Lehmann's bounds on four ¹Σ⁺ levels of HeH₃³⁺ (line with spacings R, 2R/3 and R, R = 1.5 bohr)

Two electrons move in the continuum around fixed nuclei: He, H(1), H(2) and H(3) lie on a line in that order, with spacings R, 2R/3 and R, where R = 1.5. In atomic units Ĥ = h₁ + h₂ + 1/r₁₂, with h = −∇²/2 − 2/r_He − 1/r_H(1) − 1/r_H(2) − 1/r_H(3). Energies omit the nuclear repulsion, 1/1 + 1/1.5 + 2/1.5 + 1/2.5 + 2/2.5 + 2/4 = 4.7. The point group is C∞v, of whose rotations about the z axis only multiples of 45° are used to sort the states. In the sector ¹Σ⁺ (totally symmetric), the levels are E₀ ≤ E₁ ≤ …, with each multiplet counted once. Enclose the lowest few together.

Energy bounds are rounded outwards (lower ones and ρ down, upper ones up), and certified gaps are rounded up. Heights above E₀ and their percentages come from the printed bounds.

The states of h below −0.661 are counted by the eigenvalues above 1 of its Birman–Schwinger kernel. Expanding that in 2024 Sturmians, with a bound on the rest, shows that eigenvalue number 26 is at most 0.977, so there are only 25: 9×σ + 5×π + 2×δ + φ. Gaussian orbitals |i⟩ approximate those, and δ + 4×σ + 3×π more allow for correlation. Bounds on their residuals prove h ≥ Σ eᵢ|i⟩⟨i| − 0.661(1 − P), where P projects on all 37. These are the main ones used below, with their radius about the centre of charge, their mean inverse distance from each kind of centre (which shows where they sit) and their e:

orbital | √⟨r²⟩ | ⟨1/r_He⟩ | ⟨1/r_H(1)⟩ | ⟨1/r_H(2)⟩ | ⟨1/r_H(3)⟩ | e
1σ | 1.55 | 1.71 | 0.90 | 0.54 | 0.29 | −3.431
2σ | 1.42 | 0.81 | 1.06 | 1.18 | 0.53 | −2.798
3σ | 2.17 | 0.51 | 0.74 | 0.73 | 0.96 | −1.973
4σ | 2.8 | 0.52 | 0.47 | 0.44 | 0.28 | −1.374
5σ | 2.8 | 0.51 | 0.54 | 0.65 | 0.57 | −1.320

Without repulsion a configuration has its bare energy, the sum of its e. A state with an electron outside P is only known to lie above −3.431 − 0.661 = −4.092, a ceiling on every bound from these orbitals. Bazley's projection restores part of the repulsion: by Cauchy–Schwarz, 1/r₁₂ is at least the operator that is (Q r₁₂ Q)⁻¹ on a set Q of configurations and 0 elsewhere, so that replacement lowers every level.

Alone in Q, a configuration is lifted by 1/⟨r₁₂⟩, which is less than its true ⟨1/r₁₂⟩, while the others stay at their bare energies. The lowest few are:

sector | configuration | bare | ⟨r₁₂⟩ | bare + 1/⟨r₁₂⟩ | ⟨1/r₁₂⟩
¹Σ⁺ | (1σ)² | −3.431 − 3.431 = −6.862 | 1.294 | −6.09 | 1.07
¹Σ⁺ | 1σ 2σ | −3.431 − 2.798 = −6.229 | 1.734 | −5.65 | 0.862
¹Σ⁺ | (2σ)² | −2.798 − 2.798 = −5.596 | 1.765 | −5.03 | 0.808
¹Σ⁺ | 1σ 3σ | −3.431 − 1.973 = −5.404 | 2.822 | −5.05 | 0.553
¹Σ⁺ | 1σ 4σ | −3.431 − 1.374 = −4.805 | 2.704 | −4.44 | 0.488
¹Σ⁺ | 2σ 3σ | −2.798 − 1.973 = −4.771 | 1.925 | −4.25 | 0.728
¹Σ⁺ | 1σ 5σ | −3.431 − 1.320 = −4.751 | 2.885 | −4.40 | 0.537

That projection supplies a ρ ≤ Eₙ. Take the lowest n Ritz functions ψ of K correlated Gaussians, with upper bounds λ and residuals r = (Ĥ − λ)ψ. If their matrix of (Ĥ − x)(Ĥ − ρ) has k negative eigenvalues, then at least k levels lie between x and ρ, so Eₙ₋ₖ > x. That is Lehmann's bound. Even with half its kinetic energy, h is certified to stay above −6.1. So with T the electrons' kinetic energy and any s > 0, Ĥ + c ≥ (T + s)/2 for c = 12.2 + s/2. Dividing the product by Ĥ + c gives a weighted bound, in which (ρ + c)μ takes the place of ‖r‖² when x is near λ, for a certified μ ≥ 2⟨r|(T + s)⁻¹|r⟩. For comparison, "one by one" estimates the gap from applying that to single functions from the top down, each taking as its ρ the better of the result for the level above and Bazley's bound on it.

¹Σ⁺ has 13·14/2 (σ⊗σ) + 8·9/2 (π⊗π) + 3·4/2 (δ⊗δ) + 1·2/2 (φ⊗φ) = 134 configurations. With Q made from the lowest orbitals:

orbitals | size of Q | E₀ ≥ | E₁ ≥ | E₂ ≥ | E₃ ≥ | E₄ ≥
1 | 1 | −6.229 | −6.090 | −5.596 | −5.404 | −4.805
2 | 3 | −6.089 | −5.559 | −5.404 | −4.972 | −4.805
3 | 6 | −6.083 | −5.543 | −4.985 | −4.940 | −4.805
5 | 7 | −6.079 | −5.543 | −4.983 | −4.939 | −4.805
7 | 16 | −6.066 | −5.534 | −4.963 | −4.919 | −4.502
12 | 25 | −6.063 | −5.523 | −4.955 | −4.910 | −4.416
18 | 47 | −6.059 | −5.520 | −4.949 | −4.909 | −4.408
25 | 64 | −6.058 | −5.519 | −4.947 | −4.905 | −4.407
31 | 94 | −6.051 | −5.505 | −4.925 | −4.893 | −4.404
37 | 134 | −6.029 | −5.479 | −4.917 | −4.879 | −4.391

Take n = 4, ρ = −4.391, s = 2 and c = 13.2. In brackets is each Ritz value's gap to its weighted lower bound, with both rounded outwards:

K | λ₀ | λ₁ | λ₂ | λ₃ | seconds
8 | −5.870 (3.187) | −5.293 (3.407) | −4.698 (2.395) | −4.669 (2.262) | 0.2
16 | −5.959 (1.458) | −5.378 (1.228) | −4.803 (1.572) | −4.767 (1.358) | 0.4
32 | −5.984 (0.170) | −5.416 (0.318) | −4.857 (0.762) | −4.816 (0.742) | 0.9
64 | −5.994 (0.027) | −5.425 (0.054) | −4.874 (0.181) | −4.837 (0.201) | 2.4
128 | −5.9965 (0.0043) | −5.4278 (0.0080) | −4.878 (0.028) | −4.841 (0.034) | 8.5
256 | −5.99679 (0.00058) | −5.4282 (0.0011) | −4.8790 (0.0037) | −4.8423 (0.0040) | 34

At K = 256, the certified gaps compare with the estimates from the matrix's diagonal alone:

level | ‖r‖²/(ρ − λ) | unweighted gap | μ(ρ + c)/(ρ − λ) | weighted gap | one by one
E₀ | 0.292/1.60579 ≈ 0.18 | 0.20 | 0.000104·8.809/1.60579 ≈ 0.00057 | 0.00058 | 0.0014
E₁ | 0.328/1.0372 ≈ 0.32 | 0.37 | 0.000129·8.809/1.0372 ≈ 0.0011 | 0.0011 | 0.0021
E₂ | 0.279/0.4880 ≈ 0.57 | 0.66 | 0.000199·8.809/0.4880 ≈ 0.0036 | 0.0037 | 0.051
E₃ | 0.231/0.4513 ≈ 0.51 | 0.37 | 0.000204·8.809/0.4513 ≈ 0.0040 | 0.0040 | 0.0040

level | leading configurations (uncertified) | best enclosure | height above E₀
E₀ | (1σ)² 78%, 1σ 2σ 17% | [−5.99737, −5.99679] | —
E₁ | 1σ 2σ 65%, (1σ)² 16% | [−5.4293, −5.4282] | [0.56749, 0.56917] (±0.15%)
E₂ | 1σ 3σ 61%, (2σ)² 14% | [−4.8827, −4.8790] | [1.11409, 1.11837] (±0.19%)
E₃ | (2σ)² 76%, 1σ 3σ 12% | [−4.8463, −4.8423] | [1.15049, 1.15507] (±0.20%)